The first electron miniband of an InGaAs-based superlattice with eight layers in 29.3 nm

At zero in-plane momentum, an electron's envelope u(z) has H = −(d/dz) p (d/dz) + V, with p = (38.1/m) meV nm² for a relative mass m. These model layers repeat without end:

layer | material | d (nm) | V (meV) | m
1 | In0.52Al0.48As | 2 | 520 | 0.075
2 | In0.53Ga0.47As | 6 | 0 | 0.043
3 | In0.52Al0.48As | 1.5 | 520 | 0.075
4 | In0.53Ga0.47As | 6 | 0 | 0.043
5 | In0.52Al0.48As | 2 | 520 | 0.075
6 | In0.53Ga0.47As | 4 | 0 | 0.043
7 | In0.52Al0.48As | 0.8 | 520 | 0.075
8 | In0.53Ga0.47As | 7 | 0 | 0.043

Enclose miniband 1 for all Bloch vectors, in meV.

All bounds are rounded outwards (lower ones down, upper ones up). Widths, gaps and percentages come from the printed bounds.

A free (Neumann) cut lets u jump, so it can only lower the levels. A hard (Dirichlet) one forces u = 0, and can only raise them. Neither leaves any dependence on the Bloch vector. Cutting all eight interfaces leaves boxes with levels V + p(jπ/d)², from j = 0 if free and j = 1 if hard. Here p ≈ 508.0, 886.05, 508.0, 886.05, 508.0, 886.05, 508.0, 886.05 and pπ²/d² ≈ 1253, 242.9, 2228, 242.9, 1253, 546.6, 7834, 178.5. Rounded outwards, the free levels start 0, 0 and the hard ones 179, 243.

Cutting through the middles of layers 1, 3, 5 and 7 leaves four wells.

between layers | lowest free levels ≥ | lowest hard levels ≤
1 and 3 | 76.4 | 124.9
3 and 5 | 76.4 | 124.9
5 and 7 | 99.4 | 250.3
7 and 1 | 53.2, 259.3 | 109.2, 444.9

Sorted, these put miniband 1 in [53.2, 109.2] and miniband 2 above 76.4, which doesn't separate them.

Each level is certified by a count. A layer's solution with end values u and w gives ⟨H − E⟩ = a(u² + w²) − 2buw, where q = √(|E − V|/p), a = pq cot qd and b = pq/sin qd (hyperbolic if E < V). Adding these forms gives an exact Schur complement, a cyclic matrix in which neighbouring interfaces couple by −b (the last by +b if u is antiperiodic). So the levels below E number Σ ⌊qd/π⌋, over layers with E > V, plus that matrix's negative pivots (Wittrick–Williams).

By Floquet theory the bottom of miniband 1 is the first periodic level. At E = 67.2, with p and q unrounded in the later columns:

layer | E − V | q | qd | a | b
1 | −452.8 | 0.9441 | 1.888 | 502.09 | 148.57
2 | 67.2 | 0.2754 | 1.652 | −19.95 | 244.83
3 | −452.8 | 0.9441 | 1.416 | 539.61 | 247.31
4 | 67.2 | 0.2754 | 1.652 | −19.95 | 244.83
5 | −452.8 | 0.9441 | 1.888 | 502.09 | 148.57
6 | 67.2 | 0.2754 | 1.102 | 123.71 | 273.58
7 | −452.8 | 0.9441 | 0.755 | 751.39 | 578.42
8 | 67.2 | 0.2754 | 1.928 | −91.00 | 260.43

From the interface before layer 1, the diagonal is 411.09, 482.14, 519.66, 519.66, 482.14, 625.80, 875.10, 660.39 and the corner entry −260.43. These rounded entries have pivots 411, 428, 380, 359, 315, 556, 740, 1.1, of the same signs as the exact ones, so the count is 0 + 0 = 0 and the bottom is above 67.2.

The top of miniband 1 is the first antiperiodic level. At E = 68.4:

layer | E − V | q | qd | a | b
1 | −451.6 | 0.9429 | 1.886 | 501.54 | 148.76
2 | 68.4 | 0.2778 | 1.667 | −23.77 | 247.33
3 | −451.6 | 0.9429 | 1.414 | 539.14 | 247.50
4 | 68.4 | 0.2778 | 1.667 | −23.77 | 247.33
5 | −451.6 | 0.9429 | 1.886 | 501.54 | 148.76
6 | 68.4 | 0.2778 | 1.111 | 121.79 | 274.66
7 | −451.6 | 0.9429 | 0.754 | 751.09 | 578.56
8 | 68.4 | 0.2778 | 1.945 | −96.65 | 264.47

From the interface before layer 1, the diagonal is 404.89, 477.77, 515.37, 515.37, 477.77, 623.33, 872.88, 654.44 and the corner entry 264.47. These rounded entries have pivots 405, 423, 371, 350, 303, 550, 736, −0.77, of the same signs as the exact ones, so the count is 0 + 1 = 1 and the top is below 68.4.

Bisecting on the same count gives the levels for each choice of cut:

cut at | bottom ≥ | top ≤ | excess over the last row's width | time
every interface | 0 | 179 | 1.6×10⁴% | –
every barrier | 53.2 | 109.2 | 4945% | 0.3 s
middle of layer 1 only | 64.42 | 74.02 | 765% | 0.1 s on average
middle of layer 2 only | 66.86 | 69.32 | 122% | –
middle of layer 3 only | 67.13 | 68.52 | 25% | –
middle of layer 4 only | 67.24 | 68.37 | 1.8% | –
middle of layer 5 only | 66.87 | 69.18 | 108% | –
middle of layer 6 only | 60.8 | 75.7 | 1242% | –
middle of layer 7 only | 57.0 | 81.6 | 2116% | –
middle of layer 8 only | 62.1 | 83.0 | 1783% | –
no cut | 67.25 | 68.36 | – | 0.1 s

The free cut in layer 7 loses about 10 at the bottom. Adding γu² just after it and subtracting γu² just before it changes nothing in the uncut crystal, but makes the bound 63.13 at γ = 78, 67.17 at γ = 160 and 2.95 at γ = 310 meV nm. These γ are chosen from the uncut crystal's edge state, as about half, once and twice its p(du/dz)/u ≈ 157 there.

With no cut, the bottom is also at most 67.26 and the top at least 68.35, so the width lies in [1.09, 1.11]. Miniband 2 starts in [83.07, 83.08], so the gap above lies in [14.71, 14.73].